Two-sided bounds on the four lowest ¹P° levels of Ca¹⁸⁺

Two electrons move in continuous space around a fixed nucleus of charge 20. In atomic units,
H = p₁²/2 + p₂²/2 − 20/r₁ − 20/r₂ + 1/r₁₂.
The ¹P° sector has L = 1, odd parity and symmetry in the positions of 1 and 2. Its continuum starts at E∞ = −200, the 1s energy of Ca¹⁹⁺. Enclose its lowest levels E₁ ≤ E₂ ≤ E₃ ≤ E₄, relative to the binding energies Bₖ = E∞ − Eₖ.

Bounds and the final ranges are rounded outwards (lower ends down, upper ends up). Gaps, shortfalls and percentages in the text come from the printed numbers, unless stated otherwise.

Dropping the repulsion. Removing the positive term 1/r₁₂ lowers every level and leaves the hydrogenic energies −200/n₁² − 200/n₂², of which those with both particles above 1s lie in the continuum. So E₁ ≥ −250.00 (1s2p), E₂ ≥ −222.23 (1s3p), E₃ ≥ −212.50 (1s4p), E₄ ≥ −208.00 (1s5p) and E₅ ≥ −205.56 (1s6p). These products are symmetrized. The radial functions begin 1s ∝ exp(−20r), 2p ∝ r exp(−10r), 3p ∝ r(1 − (10/3)r) exp(−(20/3)r), 4p ∝ r(1 − 5r + 5r²) exp(−5r) and 5p ∝ r(1 − 6r + 9.6r² − 4.27r³) exp(−4r).

Bazley's projection. Part of the repulsion can be put back: summed over the lowest j of these states, Cauchy–Schwarz gives 1/r₁₂ ≥ Σ |m⟩(D⁻¹)ₘₙ⟨n| with Dₘₙ = ⟨m|r₁₂|n⟩. For 1s2p, 1s3p, 1s4p and 1s5p,
D ≈ [0.255, −0.0886, −0.0372, −0.0225; −0.0886, 0.629, −0.187, −0.0766; −0.0372, −0.187, 1.15, −0.318; −0.0225, −0.0766, −0.318, 1.83],
D⁻¹ ≈ [4.22, 0.695, 0.285, 0.131; 0.695, 1.81, 0.358, 0.147; 0.285, 0.358, 0.990, 0.190; 0.131, 0.147, 0.190, 0.587],
whose diagonal keeps 81%, 80%, 78% and 73% of their mean repulsions 5.20, 2.27, 1.27 and 0.808. Adding such a matrix, unrounded, to the j energies and diagonalizing gives the bounds below, for some of the j tried. States left out keep their energies, and are named in brackets where they set a bound.
j | up to | E₁ ≥ | E₂ ≥ | E₃ ≥ | E₄ ≥ | E₅ ≥
1 | 1s2p | −246.09 | −222.23 (1s3p) | −212.50 (1s4p) | −208.00 (1s5p) | −205.56 (1s6p)
2 | 1s3p | −245.90 | −220.54 | −212.50 (1s4p) | −208.00 (1s5p) | −205.56 (1s6p)
4 | 1s5p | −245.82 | −220.41 | −211.51 | −207.41 | −205.56 (1s6p)
5 | 1s6p | −245.80 | −220.40 | −211.49 | −207.37 | −205.14
6 | 1s7p | −245.79 | −220.39 | −211.48 | −207.35 | −205.12
17 | 1s18p | −245.77 | −220.37 | −211.46 | −207.33 | −205.09

Temple and Lehmann. Take the bound on E₅ as ρ = −205.09. No level lies between E₄ and ρ, so (H − E₄)(H + 205.09) ≥ 0. Any ψ with ⟨H⟩ < −205.09 and variance σ² then gives E₄ ≥ ⟨H⟩ − σ²/(−205.09 − ⟨H⟩). Temple's bound uses the fourth Rayleigh–Ritz function, and Lehmann's the function that maximizes the right-hand side, among
ψ = [w₂P(Ω) + w₁P(Ω − 2)] exp(−20r₁ − 3.8r₂) + w₂P(Ω − 2) exp(−23r₁ − 23r₂) + (1 ↔ 2),
where wⱼ = xⱼ + iyⱼ, and each P(n) is any polynomial of degree n in r₁, r₂, r₁₂ (absent for n < 0). For φ = w₂ exp(−20r₁ − 3.8r₂), with θᵢ the angle at particle i,
Hφ/φ ≈ −207.22 − 12.4/r₂ + 1/r₁₂,
[H, r₁₂]φ/φ ≈ −3/r₁₂ + 20 cos θ₁ + 3.8 cos θ₂ + w₁/(w₂r₁₂),
so a factor 1 + 0.5r₁₂ cancels φ's pole at r₁₂ = 0. The table gives the Ritz upper bound, that function's variance, the two lower bounds, and the gap from Lehmann to Ritz.
Ω | terms | Ritz | σ² | Temple | Lehmann | gap/B₄ | seconds
1 | 4 | 38.1 | 143000 | – | – | – | 0.01
2 | 12 | −116.5 | 35900 | – | – | – | 0.03
3 | 28 | −207.212 | 0.145 | −207.281 | −207.268 | 0.0078 | 0.06
4 | 55 | −207.21237 | 0.0196 | −207.2217 | −207.2184 | 8.4e-4 | 0.1
5 | 96 | −207.21239 | 0.00198 | −207.21333 | −207.21289 | 6.9e-5 | 0.3
6 | 154 | −207.212392 | 1.94e-4 | −207.212484 | −207.212434 | 5.8e-6 | 1
7 | 232 | −207.2123920 | 3.70e-5 | −207.212410 | −207.2124001 | 1.1e-6 | 4
Up to Ω = 2 the Ritz value exceeds −205.09, so no lower bound is given. Interval arithmetic certifies −207.2124001 ≤ E₄ ≤ −207.2123920, and the upper bound gives the scale B₄ ≈ 7.212.

A certificate of 11 terms:
ψ = (1 − 5.7r₂ + 8.66r₂² − 3.65r₂³ − 0.0193r₂r₁₂² + 0.013r₁₂³) w₂ exp(−20r₁ − 3.8r₂) + (−0.0116r₂ + 0.012r₁₂) w₁ exp(−20r₁ − 3.8r₂) + (−0.0102 − 0.719r₂ + 0.837r₁₂) w₂ exp(−23r₁ − 23r₂) + (1 ↔ 2)
has ⟨H⟩ ≈ −207.2124 and σ² ≈ 0.130. Subtracting 0.130/2.1224 gives E₄ ≥ −207.274, which is 0.0085 B₄ short of the upper bound. Refitting without each term in turn, with unrounded coefficients, multiplies the shortfall by 54, 57, 62, 67, 1.0, 1.0, 1.1, 1.1, 1.0, 1.3, 3.2.

What mattered for E₄. With the space at Ω = 5 restricted in one way at a time, the unrounded bounds lie this far from the unrounded Ritz value at Ω = 7, in units of B₄:
restriction | terms | Ritz above | Lehmann below
full space | 96 | 1.3e-7 | 6.9e-5
without exp(−23r₁ − 23r₂) | 76 | 2.1e-5 | 0.0073
no r₁₂ in P | 41 | 6.5e-5 | 0.017
even powers of r₁₂ in P | 60 | 1.8e-5 | 0.013
P linear in r₁₂ | 68 | 2.2e-6 | 0.0021
P quadratic in r₁₂ | 84 | 2.7e-7 | 2.5e-4
only the factor w₂ | 76 | 1.9e-7 | 8.2e-5
exact cusps for each factor and exponential | 69 | 1.0e-4 | 0.015

Level 3. The lower bound on E₄, rounded down, now serves as ρ = −207.22, with
ψ = [w₂P(Ω) + w₁P(Ω − 2)] exp(−20r₁ − 4.8r₂) + w₂P(Ω − 2) exp(−23r₁ − 23r₂) + (1 ↔ 2). Its first term has Hφ/φ ≈ −211.52 − 10.4/r₂ + 1/r₁₂.
Ω | terms | Ritz | σ² | Temple | Lehmann | gap/B₃ | seconds
1 | 4 | −18 | 15600 | – | – | – | 0.01
2 | 12 | −211.26 | 1.20 | −211.56 | −211.50 | 0.021 | 0.02
3 | 28 | −211.265 | 0.231 | −211.323 | −211.311 | 0.0041 | 0.04
4 | 55 | −211.26578 | 0.0279 | −211.2727 | −211.2705 | 4.2e-4 | 0.09
5 | 96 | −211.26580 | 0.00264 | −211.26646 | −211.26617 | 3.3e-5 | 0.2
6 | 154 | −211.265802 | 2.43e-4 | −211.265863 | −211.265832 | 2.7e-6 | 0.7
7 | 232 | −211.2658021 | 5.55e-5 | −211.265816 | −211.2658083 | 5.5e-7 | 3
Up to Ω = 1 the Ritz value exceeds −207.22, so no lower bound is given. So −211.2658083 ≤ E₃ ≤ −211.2658021, and the upper bound gives the scale B₃ ≈ 11.27.

A certificate of 10 terms:
ψ = (1 − 4.63r₂ + 4r₂² − 0.156r₁r₂ + 0.157r₁r₁₂ + 0.456r₂³ + 0.124r₁r₂² − 0.125r₁r₁₂²) w₂ exp(−20r₁ − 4.8r₂) + (−0.659r₂ + 0.86r₁₂) w₂ exp(−23r₁ − 23r₂) + (1 ↔ 2)
has ⟨H⟩ ≈ −211.2647 and σ² ≈ 0.2357. Subtracting 0.2357/4.0447 gives E₃ ≥ −211.323, which is 0.0051 B₃ short of the upper bound. Refitted without each term in turn, the shortfall grows by factors of 36, 24, 7.9, 1.1, 1.1, 1.4, 1.1, 1.1, 1.3, 3.4.

Lehmann's bound on E₃ at Ω = 5, with other proved values of ρ, each rounded down, and its shortfall from the upper bound −211.2658021:
level that ρ bounds, and how | ρ | E₃ ≥ | shortfall/B₃
E₄, no repulsion | −208 | −211.26626 | 4.1e-5
E₄, Bazley, j = 17 | −207.33 | −211.26618 | 3.4e-5
E₄, as above | −207.22 | −211.26617 | 3.3e-5
Lehmann's method can also skip a level. Bazley gives E₅ ≥ −205.09, and if (H − E)(H + 205.09) is negative on a two-dimensional space, then two levels lie in between, so E₃ > E. At Ω = 5 that gives E₃ ≥ −211.26605, and cuts the shortfall from 3.3e-5 to 2.2e-5 B₃.

Level 2. The lower bound on E₃, rounded down, now serves as ρ = −211.27, with
ψ = [w₂P(Ω) + w₁P(Ω − 2)] exp(−20r₁ − 8.2r₂) + w₂P(Ω − 2) exp(−23r₁ − 23r₂) + (1 ↔ 2). Its first term has Hφ/φ ≈ −233.62 − 3.6/r₂ + 1/r₁₂.
Ω | terms | Ritz | σ² | Temple | Lehmann | gap/B₂ | seconds
1 | 4 | −216.4 | 191 | −254 | −245 | 1.4 | 0.02
2 | 12 | −219.82 | 26.1 | −222.9 | −220.34 | 0.026 | 0.03
3 | 28 | −220.008 | 2.21 | −220.27 | −220.037 | 0.0014 | 0.07
4 | 55 | −220.01563 | 0.0846 | −220.0254 | −220.0173 | 8.3e-5 | 0.2
5 | 96 | −220.01582 | 0.003761 | −220.01626 | −220.01596 | 7.0e-6 | 0.5
6 | 154 | −220.0158267 | 2.87e-4 | −220.015860 | −220.015843 | 8.1e-7 | 1
7 | 232 | −220.01582683 | 6.98e-5 | −220.0158349 | −220.0158304 | 1.8e-7 | 3
At Ω = 2, by the unrounded values, Lehmann gives up about 0.13 in ⟨H⟩ to cut σ² from 26.1 to 5.42. So −220.0158304 ≤ E₂ ≤ −220.01582683, and the upper bound gives the scale B₂ ≈ 20.02.

A certificate of 9 terms:
ψ = (1 − 2r₂ − 1.13r₁r₂ + 1.15r₁r₁₂ − 11.5r₂³ + 2.76r₁r₂² − 2.79r₁r₂r₁₂) w₂ exp(−20r₁ − 8.2r₂) + (−0.0767 + 0.627r₁₂) w₂ exp(−23r₁ − 23r₂) + (1 ↔ 2)
has ⟨H⟩ ≈ −219.9932 and σ² ≈ 0.815. Subtracting 0.815/8.7232 gives E₂ ≥ −220.087, which is 0.0036 B₂ short of the upper bound. Refitted without each term in turn, the shortfall grows by factors of 70, 16, 1.5, 1.5, 230, 1.3, 1.3, 1.6, 2.1.

Where the slack in E₂ is. By quadrature, each range of the larger distance holds these shares of the Ritz function's probability and variance:
max(r₁, r₂) | probability at Ω = 5 | σ² at Ω = 2 | σ² at Ω = 5
below 0.03 | < 0.1% | 8.0% | 15.1%
0.03 to 0.1 | 1.1% | 50.5% | 39.0%
0.1 to 0.7 | 55.8% | 36.6% | 38.9%
0.7 to 2 | 43.1% | 4.9% | 6.7%
above 2 | < 0.1% | < 0.1% | 0.3%

Level 1. The lower bound on E₂, rounded down, now serves as ρ = −220.1, with
ψ = [w₂P(Ω) + w₁P(Ω − 2)] exp(−20r₁ − 12r₂) + w₂P(Ω − 2) exp(−23r₁ − 23r₂) + (1 ↔ 2). Its first term has Hφ/φ ≈ −272 + 4/r₂ + 1/r₁₂.
Ω | terms | Ritz | σ² | Temple | Lehmann | gap/B₁ | seconds
0 | 1 | −241.7 | 311 | −257 | −257 | 0.34 | 0.01
1 | 4 | −244.79 | 29.4 | −246.0 | −245.28 | 0.011 | 0.01
2 | 12 | −244.955 | 1.57 | −245.019 | −244.977 | 4.9e-4 | 0.02
3 | 28 | −244.95826 | 0.1454 | −244.9642 | −244.9614 | 7.0e-5 | 0.07
4 | 55 | −244.958326 | 0.0183 | −244.95907 | −244.95874 | 9.2e-6 | 0.1
5 | 96 | −244.958330 | 0.00258 | −244.95844 | −244.958385 | 1.2e-6 | 0.5
6 | 154 | −244.9583310 | 4.34e-4 | −244.958349 | −244.9583396 | 1.9e-7 | 1
So −244.9583396 ≤ E₁ ≤ −244.9583310, and the upper bound gives the scale B₁ ≈ 44.96.

A certificate of 8 terms:
ψ = (1 + 2.8r₂ − 1.6r₁r₂ + 2.2r₂r₁₂ + 1.7r₁r₁₂ − 1.1r₁₂² + 9.3r₂³) w₂ exp(−20r₁ − 12r₂) + (0.54r₁₂) w₂ exp(−23r₁ − 23r₂) + (1 ↔ 2)
has ⟨H⟩ ≈ −244.9447 and σ² ≈ 1.38. Subtracting 1.38/24.8447 gives E₁ ≥ −245.001, which is 9.5e-4 B₁ short of the upper bound. Refitted without each term in turn, the shortfall grows by factors of 160, 48, 2.0, 1.9, 2.3, 1.7, 3.0, 2.2.

Uncertified moments of three trial functions for E₁, where a cusp is the mean logarithmic slope of ψ at contact:
function | Ritz, Ω = 2 | Lehmann, Ω = 2 | Ritz, Ω = 6
⟨r₁⟩ = ⟨r₂⟩ | 0.1693 | 0.1674 | 0.1696
⟨r₁₂⟩ | 0.2696 | 0.2657 | 0.2701
⟨1/r₁₂⟩ | 4.891 | 4.945 | 4.887
cusp in r₁ (Kato's value: −20) | −20.01 | −20.00 | −20.00

Larger spaces. Extra terms can go into a higher degree, or into tighter exponentials. With each ρ unchanged:
level | added to ψ | Ω | terms | Ritz | Lehmann | gap/Bₖ | seconds
E₁ | none | 9 | 460 | −244.95833111 | −244.95833137 | 5.8e-9 | 10
E₁ | w₂P(Ω − 3) exp(−69r₁ − 69r₂) | 9 | 544 | −244.958331119 | −244.958331132 | 2.9e-10 | 20
E₁ | w₂P(Ω − 3) exp(−69r₁ − 69r₂) + w₂P(Ω − 4) exp(−210r₁ − 210r₂) | 10 | 820 | −244.9583311194 | −244.9583311209 | 3.3e-11 | 60
E₂ | none | 9 | 460 | −220.01582684 | −220.01582729 | 2.2e-8 | 10
E₂ | w₂P(Ω − 3) exp(−69r₁ − 69r₂) | 9 | 544 | −220.015826844 | −220.015826867 | 1.1e-9 | 20
E₂ | w₂P(Ω − 3) exp(−69r₁ − 69r₂) + w₂P(Ω − 4) exp(−210r₁ − 210r₂) | 10 | 820 | −220.0158268447 | −220.0158268475 | 1.4e-10 | 60
E₃ | none | 9 | 460 | −211.26580215 | −211.26580293 | 6.9e-8 | 30
E₃ | w₂P(Ω − 3) exp(−69r₁ − 69r₂) | 9 | 544 | −211.265802153 | −211.265802196 | 3.8e-9 | 40
E₃ | w₂P(Ω − 3) exp(−69r₁ − 69r₂) + w₂P(Ω − 4) exp(−210r₁ − 210r₂) | 10 | 820 | −211.2658021535 | −211.2658021589 | 4.8e-10 | 100
E₄ | none | 9 | 460 | −207.21239209 | −207.21239304 | 1.3e-7 | 20
E₄ | w₂P(Ω − 3) exp(−69r₁ − 69r₂) | 9 | 544 | −207.212392098 | −207.212392158 | 8.3e-9 | 20
E₄ | w₂P(Ω − 3) exp(−69r₁ − 69r₂) + w₂P(Ω − 4) exp(−210r₁ − 210r₂) | 10 | 820 | −207.2123920984 | −207.2123921055 | 9.8e-10 | 60
Each level's first gap divided by its second is 20 for E₁, 20 for E₂, 18 for E₃ and 16 for E₄. The best bounds are −244.9583311209 ≤ E₁ ≤ −244.9583311194, −220.0158268475 ≤ E₂ ≤ −220.0158268447, −211.2658021589 ≤ E₃ ≤ −211.2658021535 and −207.2123921055 ≤ E₄ ≤ −207.2123920984.

Bazley's slack. At j = 17, with an eigenvector of about 1.00 1s2p − 0.029 1s3p − 0.0094 1s4p − 0.0048 1s5p + …, the bound E₁ ≥ −245.77 falls short of the best upper bound by 0.018 B₁. By the unrounded bounds, adding the single state 2s2p recovers 0.10% of the shortfall, 2s3p 0.033%, 2p3s 0.0029%, 2p3d 0.91% and 3p3d 0.11%. Adding 3s3p recovers under 0.001%. These gains needn't add, and these states together recover 1.3%.

What follows. Far out, the outer electron feels −19/r, so B = 180.5/ν² defines an effective quantum number ν. One unit of energy is about 27.211 eV, and the approximate values come from the lower ends. The last 3 columns show how far each lower bound falls short of the best upper one, divided by that level's scale.
k | Bₖ | ≈ Bₖ in eV | ν | no repulsion | Bazley | Lehmann
1 | 44.9583311194 to 44.9583311209 | 1220 | 2.0037 to 2.0038 | 0.11 | 0.018 | 3.3e-11
2 | 20.0158268447 to 20.0158268475 | 545 | 3.0029 to 3.0030 | 0.11 | 0.018 | 1.4e-10
3 | 11.2658021535 to 11.2658021589 | 307 | 4.0027 to 4.0028 | 0.11 | 0.017 | 4.8e-10
4 | 7.2123920984 to 7.2123921055 | 196 | 5.0026 to 5.0027 | 0.11 | 0.016 | 9.8e-10
A separate calculation by the same method puts the ¹S ground state between −387.6572338332 and −387.6572338331, so in this nonrelativistic model E₁ lies 142.6989027122 to 142.6989027138 above it, or about 3883 eV.